Spin conditions in density-matrix bounds: tetrafluoroethylene (C₂F₄) with its F1–C1–C2–F3 dihedral at 110°, (6e, 5o)

The model geometry is planar D2h, with these bond lengths in Å: C1–F1, C1–F2, C2–F3, C2–F4 1.32; C1–C2 1.33. Angle: F1–C1–C2 124°. From there the two halves turn rigidly about C1–C2, until the dihedral F1–C1–C2–F3 is 110°. H is the Coulomb Hamiltonian of 6 electrons in the 5 natural orbitals of a CASSCF/6-31G solution, averaged equally over ³B₁ and ¹A, with 21 inner orbitals (6 a, 6 b₁, 4 b₂, 5 b₃) kept full. This finite model is defined by its integrals in double precision, and its lower bounds say nothing about the continuum.

Orbitals (D2 labels; main atomic weights):
1 (b₂): π(C–F, C–C); F 2p 79%, C 2p 20%
2 (a): σ(C1–C2); C 2p 55%, C 2s 41%
3 (b₃): mixed; C 2p 84%, F 2p 15%
4 (b₂): π*(C–F); C 2p 84%, F 2p 16%
5 (b₁): σ*(C1–C2); C 2s 67%, C 2p 25%

The determinant Φ with occupations |22110⟩ and unpaired spins up lies at −473.1758 hartree. E is H's lowest triplet eigenvalue, in millihartree (mEh) from there, and −E will be called the correlation energy. How much does each way of imposing the spin tighten the lower bound, and can the bounds order the triplet and the singlet of this H?

Energy bounds are rounded outwards (lower ones down, upper ones up). The gaps and percentages that follow come from the printed numbers, and are rounded up where marked ≤.

⟨H⟩ is linear in the one- and two-electron density matrices (the moments), so its minimum under conditions that every state obeys is a lower bound, here certified in interval arithmetic. The minimizing moments are called the optimum. With annihilators a, occupations n = a†a and their total N, ⟨B†B⟩ ≥ 0 for any linear combination B of monomials aa (D), a†a† (Q) or a†a (G). For aaa (T1) or a†aa (T2), the three-electron terms cancel in ⟨B†B + BB†⟩ ≥ 0. T2′ is ⟨B†B + CC†⟩ ≥ 0, where C is of type a†aa and B adds single annihilators to it.

Full CI (12 ³B₁ functions) gives a state Ψ with the leading weights |22110⟩ 0.992, |20112⟩ 0.0041, |21201⟩ 0.0024, |21021⟩ 0.0014 and occupations 2.000, 1.988, 1.001, 0.999, 0.012. Ψ proves E ≤ −13.681 and is numerically exact, so a lower bound's gap to that is its own slack. The lowest singlet (¹A, led by |22200⟩ 0.818, |22020⟩ 0.168) is at most −45.717 and the lowest quintet (⁵A, led by |21111⟩ 0.999, |11121⟩ 0.0010) is at most 893.0.

With only ⟨X(N − 6)⟩ = 0, for X = 1 or a†a, every spin is admitted, so the singlet caps the bound at −45.717. ⟨X(S_z − 1)⟩ = 0 admits every S ≥ 1. ⟨S²⟩ = 2 on spin-averaged moments admits mixtures, such as 2/3 singlet and 1/3 quintet (2/3×0 + 1/3×6 = 2). Those trial states give 2/3×(−45.717) + 1/3×893.0 ≈ 267.2, which is above E, so this mixture does no harm. One can also fix ⟨S²⟩ together with any S_z of the triplet. In the top component, S_z = 1, which is Ψ's and has 4 ↑ and 2 ↓ electrons, ⟨S₋S₊⟩ = 2 − 1×2 = 0, so ⟨XS₊⟩ = 0 as well.

Lower bounds on E, with gaps over the correlation energy:
imposed | moments | DQG | DQG+T1 | DQG+T1+T2′ | seconds | ⟨S²⟩ at DQG
no spin | 64 | −50.5 (269%) | −46.0 (236%) | −45.8 (235%) | 0.1/0.2/0.4 | 0.07
S², averaged | 64 | −17.03 (24%) | −14.104 (3.1%) | −13.701 (0.15%) | 0.1/0.2/0.4 | 2.00
S_z = 1 alone | 141 | −13.682 (≤ 0.0074%) | −13.682 (≤ 0.0074%) | −13.682 (≤ 0.0074%) | 0.2/0.3/1.0 | 2.00
S², S_z = 0 | 141 | −15.321 (12%) | −13.784 (0.75%) | −13.688 (0.051%) | 0.2/0.3/0.9 | 2.00
S², S_z = 1, S₊ | 141 | −13.682 (≤ 0.0074%) | −13.682 (≤ 0.0074%) | −13.682 (≤ 0.0074%) | 0.2/0.3/0.8 | 2.00

The top component closes 99.97% of the averaged DQG gap. In a true triplet, the projection theorem gives that component's n↑, n↓ = n/2 ± 1/2 ⟨s·S⟩ for an orbital with occupation n and spin s. At the DQG optima (uncertified):
orbital | n↑, n↓ in Ψ | top component | averaged n | averaged ⟨s·S⟩ | implied n↑, n↓
1 | 1.000, 1.000 | 1.000, 1.000 | 1.999 | 0.000 | 1.000, 1.000
2 | 0.996, 0.992 | 0.996, 0.992 | 1.984 | 0.004 | 0.994, 0.990
3 | 0.999, 0.003 | 0.999, 0.003 | 1.007 | 0.996 | 1.002, 0.006
4 | 0.998, 0.002 | 0.998, 0.002 | 0.994 | 0.997 | 0.996, −0.002
5 | 0.008, 0.004 | 0.008, 0.004 | 0.016 | 0.003 | 0.010, 0.007
No triplet has n₃↑ = 1.002 or n₄↓ = −0.002.

With averaged moments, the DQG optimum violates T1, for example on orbitals 2 [σ(C1–C2)], 4 [π*(C–F)] and 5 [σ*(C1–C2)]. Take B₁ = a₅↑a₄↓a₄↑ and B₂ = a₅↑a₂↓a₂↑ (braces are anticommutators).
rounded mean of | averaged Ψ | DQG
{B₁†, B₁} = n₄↑n₄↓n₅↑ + (1−n₄↑)(1−n₄↓)(1−n₅↑) = 1 − n₄↑ − n₄↓ − n₅↑ + n₄↑n₄↓ + n₄↑n₅↑ + n₄↓n₅↑ | 0.0019 | 0.0060
{B₂†, B₂} = n₂↑n₂↓n₅↑ + (1−n₂↑)(1−n₂↓)(1−n₅↑) | 0.0001 | −0.0001
{B₁†, B₂} = [n₅↑ + (1−n₅↑)]a†₄↑a†₄↓a₂↓a₂↑ = a†₄↑a†₄↓a₂↓a₂↑ | 0.0000 | −0.0038
The last column's −0.0001 for B₂ is already impossible, and the cross term makes it worse. For B = B₁ + 2B₂, ⟨B†B + BB†⟩ = 0.0060 − 4×0.0001 − 4×0.0038 = −0.0096, against 0.0023 in the averaged Ψ.

With averaged moments, the DQG optimum violates T2, for example on orbitals 2 [σ(C1–C2)], 3 [mixed], 4 [π*(C–F)] and 5 [σ*(C1–C2)]. Take B₁ = a†₄↓a₅↑a₃↑ and B₂ = a†₅↓a₅↑a₂↑.
rounded mean of | averaged Ψ | DQG
{B₁†, B₁} = n₃↑(1−n₄↓)n₅↑ + (1−n₃↑)n₄↓(1−n₅↑) = n₄↓ − n₃↑n₄↓ + n₃↑n₅↑ − n₄↓n₅↑ | 0.3340 | 0.3328
{B₂†, B₂} = n₂↑n₅↑(1−n₅↓) + (1−n₂↑)(1−n₅↑)n₅↓ | 0.0026 | 0.0001
{B₁†, B₂} = −[n₅↑ + (1−n₅↑)]a†₃↑a†₅↓a₄↓a₂↑ = −a†₃↑a†₅↓a₄↓a₂↑ | −0.0171 | −0.0229
In the last column the cross term's size exceeds the Cauchy–Schwarz limit √(0.3328×0.0001) = 0.0058. For B = B₁ + 10B₂, ⟨B†B + BB†⟩ = 0.3328 + 100×0.0001 − 20×0.0229 = −0.1152, against 0.2520 in the averaged Ψ.

The singlet is bounded with averaged moments and ⟨S²⟩ = 0. With the top component's bounds and the two trial energies, that encloses its height above the triplet.
conditions | singlet ≥ | at least | at most
DQG | −47.88 | −47.88 − (−13.681) = −34.199 | −45.717 − (−13.682) = −32.035
DQG+T1 | −45.967 | −45.967 − (−13.681) = −32.286 | −45.717 − (−13.682) = −32.035
DQG+T1+T2′ | −45.722 | −45.722 − (−13.681) = −32.041 | −45.717 − (−13.682) = −32.035
DQG proves that the singlet is the lower of the two in these orbitals, and the last rung pins the splitting to a width of 0.006, or 0.019% of the trial energies' difference.